An SU(N) antiferromagnet on a strip of five triangles

Each site has one of N colours A, B, …, and Pᵢⱼ swaps two sites. Enclose the lowest eigenvalue E₀ of
  (a) H = P₁₂ + P₁₃ + P₂₃ + P₂₄ + P₃₄ + P₃₅ + P₄₅ + P₄₆ + P₅₆ + P₅₇ + P₆₇, with N = 4
  (b) H = 2P₁₂ + P₁₃ + 3P₂₃ + 3P₂₄ + P₃₄ + 3P₃₅ + P₄₅ + 3P₄₆ + 3P₅₆ + P₅₇ + 2P₆₇, with N = 3
  (c) H = P₁₂ + 4P₁₃ + P₂₃ + 4P₂₄ + P₃₄ + 3P₃₅ + P₄₅ + 4P₄₆ + P₅₆ + 4P₅₇ + P₆₇, with N = 3

Bounds are rounded outwards (lower ones down, upper ones up). Percentages come from the rounded numbers as printed.

(a) Each swap is ±1, so E₀ ≥ −11. A group of sites is classified by Young diagrams of at most N rows, written by their row lengths. The sum of the swaps of a new site with the group equals the content of the new box, its column minus its row (Jucys and Murphy). Too few colours forbid the lowest contents. Split H into the left sides of
  (1/2)(P₁₃ + P₂₃ + P₃₄ + P₃₅) ≥ −3/2: site 3's box has content at least 1 − N = −3
  (1/2)(P₂₄ + P₃₄ + P₄₅ + P₄₆) ≥ −3/2: site 4's box has content at least −3
  (1/2)(P₃₅ + P₄₅ + P₅₆ + P₅₇) ≥ −3/2: site 5's box has content at least −3
  P₁₂ + (1/2)P₁₃ + (1/2)P₂₃ + (1/2)P₂₄ + (1/2)P₄₆ + (1/2)P₅₆ + (1/2)P₅₇ + P₆₇ ≥ −5
The shared terms add up: 1/2 + 1/2 = 1 for P₁₃, P₂₃, P₂₄, P₄₆, P₅₆, P₅₇, P₃₄, P₃₅, P₄₅. So E₀ ≥ −19/2 = −9.5.

For an upper bound, take the antisymmetric states of colours ABCD on sites 1, 2, 3 and 4; ABD on sites 5, 6 and 7. A swap is −1 within a group, and between groups its mean is the chance that the two colours agree. So ⟨H⟩ = −1 − 1 − 1 − 1 − 1 + 1/4 + 1/4 + 1/4 − 1 − 1 − 1 = −29/4 = −7.25.

Hence −9.5 ≤ E₀ ≤ −7.25, a gap of 23% of the trial energy's depth below the spectrum's mean (at 11/4).

(b) Each swap is ±1, so E₀ ≥ −23. The swaps of two new sites with a group add up to their two contents minus their own swap, which must be 1 if their boxes share a row and −1 if they share a column. Split H into the left sides of
  (1/3)(P₁₂ + P₁₃ + P₂₄ + P₃₄) ≥ −2/3: adding 1 and 4 to {2, 3} gives at least 1 − 2 − 1 from (1, 1), −1 + 0 − 1 from (2)
  (2/3)(P₂₃ + P₂₄ + P₃₅ + P₄₅) ≥ −4/3: adding 2 and 5 to {3, 4} gives at least 1 − 2 − 1 from (1, 1), −1 + 0 − 1 from (2)
  (5/3)(P₁₂ + P₂₃ + P₂₄) ≥ −10/3: site 2's box has content at least −2
  (2/3)(P₃₄ + P₃₅ + P₄₆ + P₅₆) ≥ −4/3: adding 3 and 6 to {4, 5} gives at least 1 − 2 − 1 from (1, 1), −1 + 0 − 1 from (2)
  (2/3)(P₁₃ + P₂₃ + P₃₅) ≥ −4/3: site 3's box has content at least −2
  (1/3)(P₄₅ + P₄₆ + P₅₇ + P₆₇) ≥ −2/3: adding 4 and 7 to {5, 6} gives at least 1 − 2 − 1 from (1, 1), −1 + 0 − 1 from (2)
  (2/3)(P₃₅ + P₅₆ + P₅₇) ≥ −4/3: site 5's box has content at least −2
  (5/3)(P₄₆ + P₅₆ + P₆₇) ≥ −10/3: site 6's box has content at least −2
  (1/3)P₂₄ + (1/3)P₃₅ + (1/3)P₄₆ ≥ −1
Here 1/3 + 1/3 + 2/3 + 5/3 = 3 for P₂₄; 1/3 + 2/3 + 2/3 + 2/3 + 2/3 = 3 for P₃₅; 1/3 + 2/3 + 1/3 + 5/3 = 3 for P₄₆; 1/3 + 5/3 = 2 for P₁₂, P₆₇; 1/3 + 2/3 = 1 for P₁₃, P₃₄, P₅₇; 2/3 + 5/3 + 2/3 = 3 for P₂₃; 2/3 + 1/3 = 1 for P₄₅; 2/3 + 2/3 + 5/3 = 3 for P₅₆. So E₀ ≥ −43/3 ≥ −14.3334.

For an upper bound, take the antisymmetric states of colours ABC on sites 1, 2 and 3; ABC on sites 4, 5 and 6; A on site 7. So ⟨H⟩ = 2·(−1) − 1 + 3·(−1) + 3·(1/3) + 1/3 + 3·(1/3) − 1 + 3·(−1) + 3·(−1) + 1/3 + 2·(1/3) = −29/3 ≤ −9.6666.

Hence −14.3334 ≤ E₀ ≤ −9.6666, a gap of 27% of the trial energy's depth below the spectrum's mean (at 23/3). Numerically (uncertified) E₀ ≈ −12.1447, so the upper bound has 53% of the slack.

(c) Each swap is ±1, so E₀ ≥ −25. Split H into the left sides of
  P₁₂ + P₁₃ + P₂₄ + P₃₄ ≥ −2: adding 1 and 4 to {2, 3} gives at least 1 − 2 − 1 from (1, 1), −1 + 0 − 1 from (2)
  P₁₃ + P₂₃ + P₃₅ ≥ −2: site 3's box has content at least −2
  P₄₅ + P₄₆ + P₅₇ + P₆₇ ≥ −2: adding 4 and 7 to {5, 6} gives at least 1 − 2 − 1 from (1, 1), −1 + 0 − 1 from (2)
  P₃₅ + P₅₆ + P₅₇ ≥ −2: site 5's box has content at least −2
  2P₁₃ + 3P₂₄ + P₃₅ + 3P₄₆ + 2P₅₇ ≥ −11
Here 2 + 1 + 1 = 4 for P₁₃, P₅₇; 3 + 1 = 4 for P₂₄, P₄₆; 1 + 1 + 1 = 3 for P₃₅. So E₀ ≥ −19.

For an upper bound, take the antisymmetric states of colours AB on sites 1 and 3; ABC on sites 2, 4 and 6; AC on sites 5 and 7. So ⟨H⟩ = 1/3 + 4·(−1) + 1/3 + 4·(−1) + 1/3 + 3·(1/4) + 1/3 + 4·(−1) + 1/3 + 4·(−1) + 1/3 = −53/4 = −13.25.

Hence −19 ≤ E₀ ≤ −13.25, a gap of 27% of the trial energy's depth below the spectrum's mean (at 25/3). Numerically E₀ ≈ −15.6285, so the lower bound has 59% of the slack.